Three-index conditions on a few orbitals: the pyrrolide ion (C₄H₄N⁻), (10e, 10o)

The model geometry is planar C2v, with these bond lengths in Å: C1–C2 1.40; C1–C4, C2–C3 1.38; C3–N, C4–N 1.35; C1–H1, C2–H2 1.09; C3–H3, C4–H4 1.09. Angles: C4–C1–C2 105°, H1–C1–C2 127°, H4–C4–C1 128°. H is the Coulomb Hamiltonian of 10 electrons in the 10 natural orbitals of a ¹A₁ CASSCF/cc-pVDZ solution, with 13 inner orbitals (7 a₁, 1 b₁, 5 b₂) kept full. This finite model is defined by its integrals in double precision, and its lower bounds say nothing about the continuum.

Orbitals (C2v labels; main atomic weights):
1 (a₁): σ(C–C, C–H); C1/C2 2p 42%, C1/C2 2s 38%
2 (b₂): σ(C1–H1, C2–H2); H1/H2 1s 49%, C1/C2 2p 35%
3 (a₁): σ(C–C, C–H); C1/C2 2p 71%, H1/H2 1s 27%
4 (a₂): π(C2–C3, C1–C4); C3/C4 2p 69%, C1/C2 2p 29%
5 (b₁): π(C1–C2); C1/C2 2p 87%, N 2p 10%
6 (a₂): π*(C–C); C1/C2 2p 70%, C3/C4 2p 27%
7 (b₁): π*(C–N); C3/C4 2p 49%, N 2p 28%, non-valence 12%
8 (b₂): σ*(C–C, C–H); C1/C2 2s 44%, C1/C2 2p 27%
9 (a₁): σ*(C1–H1, C2–H2); H1/H2 1s 50%, C1/C2 2p 25%
10 (b₂): σ*(C1–C2); C1/C2 2p 67%, H1/H2 1s 23%

The determinant Φ with occupations |2222200000⟩ lies at −208.2211 hartree. E is H's lowest singlet eigenvalue, in millihartree (mEh) from there, and −E will be called the correlation energy. On which orbitals must T1 and T2′ be imposed to mend the DQG lower bound?

Energy bounds are rounded outwards (lower ones down, upper ones up). The gaps and percentages that follow come from the printed numbers.

⟨H⟩ is linear in the one- and two-electron density matrices (the moments), so its minimum under conditions that every state obeys is a lower bound, here certified in interval arithmetic. The minimizing moments are called the optimum. With annihilators a, occupations n = a†a and their total N, ⟨B†B⟩ ≥ 0 for any linear combination B of monomials aa (D), a†a† (Q) or a†a (G). For aaa (T1) or a†aa (T2), the three-electron terms cancel in ⟨B†B + BB†⟩ ≥ 0. T2′ is ⟨B†B + CC†⟩ ≥ 0, where C is of type a†aa and B adds single annihilators to it. The moments are spin-invariant, and obey the sum rules ⟨X(N − 10)⟩ = ⟨XS_z⟩ = 0 for X = 1 or a†a.

Full CI (4,936 ¹A₁ functions) gives a state Ψ with the leading weights |2222200000⟩ 0.930, |2221111000⟩ 0.012, |2222020000⟩ 0.0078, |2220202000⟩ 0.0073, |1222110100⟩ 0.0038, |2212110001⟩ 0.0035 and occupations 1.982, 1.979, 1.978, 1.962, 1.954, 0.049, 0.035, 0.024, 0.020, 0.016. Ψ proves E ≤ −103.660 and is numerically exact, so a lower bound's gap to that is its own slack. DQG gives E ≥ −122.61 in 0.4 s, a gap of 18.95 mEh, or 18% of the correlation energy.

Restricted to k orbitals, T1 and T2′ are matrices with one row for each operator, or k(2k² − k + 1) spin-adapted rows. The DQG optimum, with (uncertified) occupations 1.977, 1.974, 1.977, 1.953, 1.947, 0.054, 0.047, 0.026, 0.024, 0.021, violates them by over 10⁻⁵ on 8 of the 45 pairs, 61 of the 120 triples and 180 of the 210 quadruples of orbitals. An eigenvalue is the least value of a condition's mean square over B with coefficients of norm 1. Each line below adds the conditions on one of the most violated sets to DQG, or on all sets of a size at once, as separate matrices.
orbitals | rows | lowest eigenvalue | E ≥ | DQG gap closed
{4,5} | 14 | −0.0042 | −122.58 | 0.2%
{6,7} | 14 | −0.0041 | −122.55 | 0.3%
{2,6,7} | 48 | −0.0058 | −122.50 | 0.6%
{4,5,7} | 48 | −0.0057 | −121.99 | 3.3%
{4,6,7} | 48 | −0.0053 | −122.05 | 3.0%
{4,5,6,7} | 116 | −0.0080 | −120.83 | 9.4%
{2,4,6,7} | 116 | −0.0070 | −121.99 | 3.3%
{1,4,6,7} | 116 | −0.0070 | −121.97 | 3.4%
{1,2,6,7} | 116 | −0.0069 | −122.42 | 1.0%
all pairs | 630 | – | −122.25 | 1.9%
all triples | 5760 | – | −121.58 | 5.4%

Now grow the best of those quadruples, 4 [π(C2–C3, C1–C4)], 5 [π(C1–C2)], 6 [π*(C–C)] and 7 [π*(C–N)], by adding each time the orbital that exposes the lowest eigenvalue. The DQG optimum violates T1 on the set. Take B₁ = a₇↑a₅↓a₅↑ and B₂ = a₇↑a₄↓a₄↑ (braces are anticommutators).
rounded mean of | Ψ | DQG
{B₁†, B₁} = n₅↑n₅↓n₇↑ + (1−n₅↑)(1−n₅↓)(1−n₇↑) = 1 − n₅↑ − n₅↓ − n₇↑ + n₅↑n₅↓ + n₅↑n₇↑ + n₅↓n₇↑ | 0.0165 | 0.0079
{B₂†, B₂} = n₄↑n₄↓n₇↑ + (1−n₄↑)(1−n₄↓)(1−n₇↑) | 0.0062 | 0.0067
{B₁†, B₂} = [n₇↑ + (1−n₇↑)]a†₅↑a†₅↓a₄↓a₄↑ = a†₅↑a†₅↓a₄↓a₄↑ | 0.0089 | 0.0108
In the last column the cross term's size exceeds the Cauchy–Schwarz limit √(0.0079×0.0067) = 0.0073. For B = B₁ − B₂, ⟨B†B + BB†⟩ = 0.0079 + 0.0067 − 2×0.0108 = −0.0070, against 0.0049 in Ψ.
The DQG optimum violates T2′ on the set. Take B₁ = a†₅↓a₆↑a₄↑ and B₂ = a†₄↓a₇↑a₄↑.
rounded mean of | Ψ | DQG
{B₁†, B₁} = n₄↑(1−n₅↓)n₆↑ + (1−n₄↑)n₅↓(1−n₆↑) = n₅↓ − n₄↑n₅↓ + n₄↑n₆↑ − n₅↓n₆↑ | 0.0169 | 0.0089
{B₂†, B₂} = n₄↑(1−n₄↓)n₇↑ + (1−n₄↑)n₄↓(1−n₇↑) | 0.0093 | 0.0079
{B₁†, B₂} = −[n₄↑ + (1−n₄↑)]a†₄↓a†₆↑a₇↑a₅↓ = −a†₄↓a†₆↑a₇↑a₅↓ | 0.0116 | 0.0118
In the last column the cross term's size exceeds the Cauchy–Schwarz limit √(0.0089×0.0079) = 0.0084. For B = B₁ − B₂, ⟨B†B + BB†⟩ = 0.0089 + 0.0079 − 2×0.0118 = −0.0068, against 0.0030 in Ψ. With 116 rows on {4,5,6,7} (0.5 s), E ≥ −120.83: 9.4% of the DQG gap is closed.

Adding orbital 1, 2, 3, 8, 9 or 10 would expose an eigenvalue of −0.0086, −0.0021, −0.0019, −0.0036, −0.0038 or −0.0033, so 1 [σ(C–C, C–H)] is next. The previous optimum violates T1 on the enlarged set. Take B₁ = a₄↓a₄↑a₁↑, B₂ = a₅↓a₅↑a₁↑ and B₃ = a₇↓a₇↑a₁↑.
rounded mean of | Ψ | optimum
{B₁†, B₁} = n₁↑n₄↑n₄↓ + (1−n₁↑)(1−n₄↑)(1−n₄↓) = 1 − n₁↑ − n₄↑ − n₄↓ + n₁↑n₄↑ + n₁↑n₄↓ + n₄↑n₄↓ | 0.9655 | 0.9713
{B₂†, B₂} = n₁↑n₅↑n₅↓ + (1−n₁↑)(1−n₅↑)(1−n₅↓) | 0.9589 | 0.9603
{B₃†, B₃} = n₁↑n₇↑n₇↓ + (1−n₁↑)(1−n₇↑)(1−n₇↓) | 0.0177 | 0.0105
{B₁†, B₂} = [n₁↑ + (1−n₁↑)]a†₄↑a†₄↓a₅↓a₅↑ = a†₄↑a†₄↓a₅↓a₅↑ | 0.0089 | 0.0092
{B₁†, B₃} = [n₁↑ + (1−n₁↑)]a†₄↑a†₄↓a₇↓a₇↑ = a†₄↑a†₄↓a₇↓a₇↑ | −0.0867 | −0.0995
{B₂†, B₃} = [n₁↑ + (1−n₁↑)]a†₅↑a†₅↓a₇↓a₇↑ = a†₅↑a†₅↓a₇↓a₇↑ | −0.0417 | −0.0473
For B = 2B₁ + B₂ + 16B₃, the last column gives ⟨B†B + BB†⟩ = 4×0.9713 + 0.9603 + 256×0.0105 + 4×0.0092 − 64×0.0995 − 32×0.0473 = −0.3113, against 2.5045 in Ψ.
The previous optimum violates T2′ on the enlarged set. Take B₁ = a†₇↓a₄↑a₁↑, B₂ = a†₆↓a₅↑a₁↑ and B₃ = a†₄↓a₇↑a₁↑.
rounded mean of | Ψ | optimum
{B₁†, B₁} = n₁↑n₄↑(1−n₇↓) + (1−n₁↑)(1−n₄↑)n₇↓ = n₇↓ + n₁↑n₄↑ − n₁↑n₇↓ − n₄↑n₇↓ | 0.9677 | 0.9733
{B₂†, B₂} = n₁↑n₅↑(1−n₆↓) + (1−n₁↑)(1−n₅↑)n₆↓ | 0.9596 | 0.9625
{B₃†, B₃} = n₁↑(1−n₄↓)n₇↑ + (1−n₁↑)n₄↓(1−n₇↑) | 0.0200 | 0.0129
{B₁†, B₂} = −[n₁↑ + (1−n₁↑)]a†₄↑a†₆↓a₇↓a₅↑ = −a†₄↑a†₆↓a₇↓a₅↑ | 0.0116 | 0.0118
{B₁†, B₃} = −[n₁↑ + (1−n₁↑)]a†₄↑a†₄↓a₇↓a₇↑ = −a†₄↑a†₄↓a₇↓a₇↑ | 0.0867 | 0.0995
{B₂†, B₃} = −[n₁↑ + (1−n₁↑)]a†₄↓a†₅↑a₇↑a₆↓ = −a†₄↓a†₅↑a₇↑a₆↓ | 0.0634 | 0.0687
For B = B₁ + B₂ − 11B₃, the last column gives ⟨B†B + BB†⟩ = 0.9733 + 0.9625 + 121×0.0129 + 2×0.0118 − 22×0.0995 − 22×0.0687 = −0.1801, against 1.0683 in Ψ. With 230 rows on {1,4,5,6,7} (0.4 s), E ≥ −120.43: 12% of the DQG gap is closed.

Adding orbital 2, 3, 8, 9 or 10 would expose an eigenvalue of −0.0047, −0.0051, −0.0040, −0.0024 or −0.0020, so 3 [σ(C–C, C–H)] is next. The previous optimum violates T1 on the enlarged set. Take B₁ = a₆↑a₅↑a₃↓, B₂ = a₇↑a₄↑a₃↓ and B₃ = a₇↓a₄↑a₃↑, with {B₁†, B₃} = 0.
rounded mean of | Ψ | optimum
{B₁†, B₁} = n₃↓n₅↑n₆↑ + (1−n₃↓)(1−n₅↑)(1−n₆↑) = 1 − n₃↓ − n₅↑ − n₆↑ + n₃↓n₅↑ + n₃↓n₆↑ + n₅↑n₆↑ | 0.00946 | 0.01102
{B₂†, B₂} = n₃↓n₄↑n₇↑ + (1−n₃↓)(1−n₄↑)(1−n₇↑) | 0.00707 | 0.00462
{B₃†, B₃} = n₃↑n₄↑n₇↓ + (1−n₃↑)(1−n₄↑)(1−n₇↓) | 0.00511 | 0.00359
{B₁†, B₂} = [n₃↓ + (1−n₃↓)]a†₅↑a†₆↑a₇↑a₄↑ = a†₅↑a†₆↑a₇↑a₄↑ | −0.00695 | −0.00716
{B₂†, B₃} = [n₄↑ + (1−n₄↑)]a†₃↓a†₇↑a₇↓a₃↑ = a†₃↓a†₇↑a₇↓a₃↑ | −0.00003 | 0.00147
For B = 2B₁ + 3B₂ − B₃, the last column gives ⟨B†B + BB†⟩ = 4×0.01102 + 9×0.00462 + 0.00359 − 12×0.00716 − 6×0.00147 = −0.00549, against 0.02336 in Ψ.
The previous optimum violates T2′ on the enlarged set. Take B₁ = a†₆↓a₆↑a₅↑, B₂ = a†₃↓a₅↑a₃↑ and B₃ = a†₇↓a₇↑a₅↑.
rounded mean of | Ψ | optimum
{B₁†, B₁} = n₅↑n₆↑(1−n₆↓) + (1−n₅↑)(1−n₆↑)n₆↓ = n₆↓ + n₅↑n₆↑ − n₅↑n₆↓ − n₆↑n₆↓ | 0.01047 | 0.00962
{B₂†, B₂} = n₃↑(1−n₃↓)n₅↑ + (1−n₃↑)n₃↓(1−n₅↑) | 0.00656 | 0.00474
{B₃†, B₃} = n₅↑n₇↑(1−n₇↓) + (1−n₅↑)(1−n₇↑)n₇↓ | 0.00160 | 0.00062
{B₁†, B₂} = −[n₅↑ + (1−n₅↑)]a†₃↓a†₆↑a₆↓a₃↑ = −a†₃↓a†₆↑a₆↓a₃↑ | −0.00056 | −0.00113
{B₁†, B₃} = [n₅↑ + (1−n₅↑)]a†₆↑a†₇↓a₇↑a₆↓ = a†₆↑a†₇↓a₇↑a₆↓ | −0.00280 | −0.00197
{B₂†, B₃} = −[n₅↑ + (1−n₅↑)]a†₃↑a†₇↓a₇↑a₃↓ = −a†₃↑a†₇↓a₇↑a₃↓ | 0.00003 | −0.00147
For B = B₁ + B₂ + 3B₃, the last column gives ⟨B†B + BB†⟩ = 0.00962 + 0.00474 + 9×0.00062 − 2×0.00113 − 6×0.00197 − 6×0.00147 = −0.00296, against 0.01369 in Ψ. With 402 rows on {1,3,4,5,6,7} (0.6 s), E ≥ −119.90: 14% of the DQG gap is closed.

Adding orbital 2, 8, 9 or 10 would expose an eigenvalue of −0.0063, −0.0049, −0.0031 or −0.0034, so 2 [σ(C1–H1, C2–H2)] is next. With 644 rows on {1,2,3,4,5,6,7} (1.0 s), E ≥ −118.23: 23% of the DQG gap is closed.

Adding orbital 8, 9 or 10 would expose an eigenvalue of −0.0081, −0.0050 or −0.0044, so 8 [σ*(C–C, C–H)] is next. With 968 rows on {1,2,3,4,5,6,7,8} (2.1 s), E ≥ −115.40: 38% of the DQG gap is closed.

Adding orbital 9 or 10 would expose an eigenvalue of −0.0078 or −0.0074, so 9 [σ*(C1–H1, C2–H2)] is next. With 1,386 rows on {1,2,3,4,5,6,7,8,9} (3.7 s), E ≥ −111.14: 61% of the DQG gap is closed.

Orbital 10 [σ*(C1–C2)] comes last. With 1,910 rows on {1,2,3,4,5,6,7,8,9,10} (8.0 s), E ≥ −104.170: 97% of the DQG gap is closed, and 0.510 mEh (0.49% of the correlation energy) is left.

So 9 of the 10 orbitals, with 73% of the rows, bring 62% of what all 10 gain.